The saturation field of the spin-(½, 1) XXZ bond-alternating chain with single-ion anisotropy

Each cell n ∈ ℤ has spins aₙ and bₙ of lengths ½ and 1 (ħ = 1), and

H = H₀ − h Sᶻ_total, with H₀ = Σₙ [aˣₙbˣₙ + aʸₙbʸₙ + 3 aᶻₙbᶻₙ − (bˣₙaˣₙ₊₁ + bʸₙaʸₙ₊₁) − 3 bᶻₙaᶻₙ₊₁ + (bᶻₙ)²].

Bracket h_sat, the least h at which the polarized state is a ground state.

Bounds and percentage ranges are rounded outwards (lower ends down, upper ends up). Excesses come from the printed numbers.

The polarized state has ⟨H₀⟩ = 3 × 1/2 − 3 × 1/2 + 1 = 1 per cell. A magnon (one spin lowered by a step) of momentum k costs an eigenvalue of h + T, where the Hermitian matrix T has

T_aa = 0, T_bb = −1, T_ab = √2 (0.5 − 0.5 e^(−ik)).

With u = cos k, det(h + T) = h² − h + u − 1. This is h(h − 1) at k = 0 and (h − 2)(h + 1) at k = π. Over all k, the largest root in h occurs at k = π. Below it a magnon lowers the energy, so h_sat ≥ h₁ = 2, where det(h + T) = u + 1.

For each spin let ν = s − Sᶻ and β = S⁺/√(2s). Then, summing the quadratic form over sites, H = const + β†(h + T)β + V, with

V = Σₙ [3 ν(aₙ)ν(bₙ) − 3 ν(bₙ)ν(aₙ₊₁) + (h + 1) ν(bₙ)(ν(bₙ) − 1)/2].

At h = 2, with |A|² = A†A, β†(h + T)β = Σₙ [(1/4) |2a⁺ₙ + b⁺ₙ|² + (1/4) |b⁺ₙ − 2a⁺ₙ₊₁|²]. Magnons attract through ν(bₙ)ν(aₙ₊₁), so h₁ might not suffice.

N magnons that change H₀ by E prove h_sat ≥ −E/N. A site named twice is lowered twice. On Bloch sums of the magnon pairs a₁a₂, b₁b₁, b₁a₂ and b₁b₂ with momentum 0, H₀ changes by [[0, 0, 0.5√2, 0], [0, 0, −0.5√2, 0], [0.5√2, −0.5√2, −4, 0.5√2], [0, 0, 0.5√2, −2]], with lowest level at most −4.4313, so h_sat ≥ 2.2156, above h₁. Each row below limits the span from the first magnon to the last, in sites ordered a₁, b₁, a₂, …, which cramps the larger N.

N | greatest span | states | momentum | mean span | h_sat ≥ | above h₁?
2 | 48 | 97 | 0 | 1.3 | 2.2729 | yes
3 | 24 | 600 | π | 5.4 | 2.1962 | yes
4 | 12 | 644 | 0 | 7.1 | 2.2695 | yes
5 | 8 | 404 | π | 7.1 | 2.1890 | yes
6 | 6 | 144 | 0 | 5.0 | 2.0672 | yes

The two magnons favour b₁a₂ (77%), b₁b₂ (12%) and a₁a₂ (3.6%), with the rest spread over other configurations.

From above, H is the sum of the translates of

K = aˣ₂bˣ₂ + aʸ₂bʸ₂ + 3 aᶻ₂bᶻ₂ − (bˣ₁aˣ₂ + bʸ₁aʸ₂) − 3 bᶻ₁aᶻ₂ + (1/2) [(bᶻ₁)² + (bᶻ₂)²] − h[aᶻ₂ + (1/2) (bᶻ₁ + bᶻ₂)],

whose polarized state lies below all its states with 1, 2, 3 and 4 magnons beyond h ≈ 4.245, 3.093, 1.597 and 0.919 respectively (no larger number needs more than the highest of these), so h_sat ≤ 4.245. Longer runs of sites, and added terms that cancel between translates, give these upper bounds:

best cluster tried of each length | equal shares | best terms added | excess over 2.2729 | time
b₁a₂b₂ | 4.245 | 2.384 | 4.9% | 0.03 s
a₁…b₂ | 3.153 | 2.378 | 4.6% | 0.05 s
b₁…b₃ | 3.488 | 2.312 | 1.7% | 0.09 s
b₁…a₄ | 3.543 | 2.308 | 1.5% | 0.2 s
b₁…b₄ | 3.231 | 2.290 | 0.75% | 2 s

So 2.2729 ≤ h_sat ≤ 2.290, which exceeds h₁ by 13.6 to 14.5%. The lower bound comes from the row with N = 2 and greatest span 48, and the upper from the row b₁…b₄, by separate certificates that are not printed.

With coupling g on (bᶻₙ)², and 2, 3 and 4 magnons kept within spans of only 32, 16 and 10 sites, which can understate or hide their binding:

g | h₁ | reached at | from 2 to 4 magnons | best upper bound on b₁…a₄
0.25 | (1 + √129)/8 ≈ 1.5447 | k = π | 2.0602 (N = 3) | 2.0616
0.5 | (1 + √33)/4 ≈ 1.6861 | k = π | 2.0643 (N = 3) | 2.0677
1.5 | (3 + √41)/4 ≈ 2.3508 | k = π | 2.5480 (N = 2) | 2.5844
2 | 1 + √3 ≈ 2.7321 | k = π | 2.8473 (N = 2) | 2.8859
3 | (3 + √17)/2 ≈ 3.5616 | k = π | 3.5685 (N = 2) | 3.5881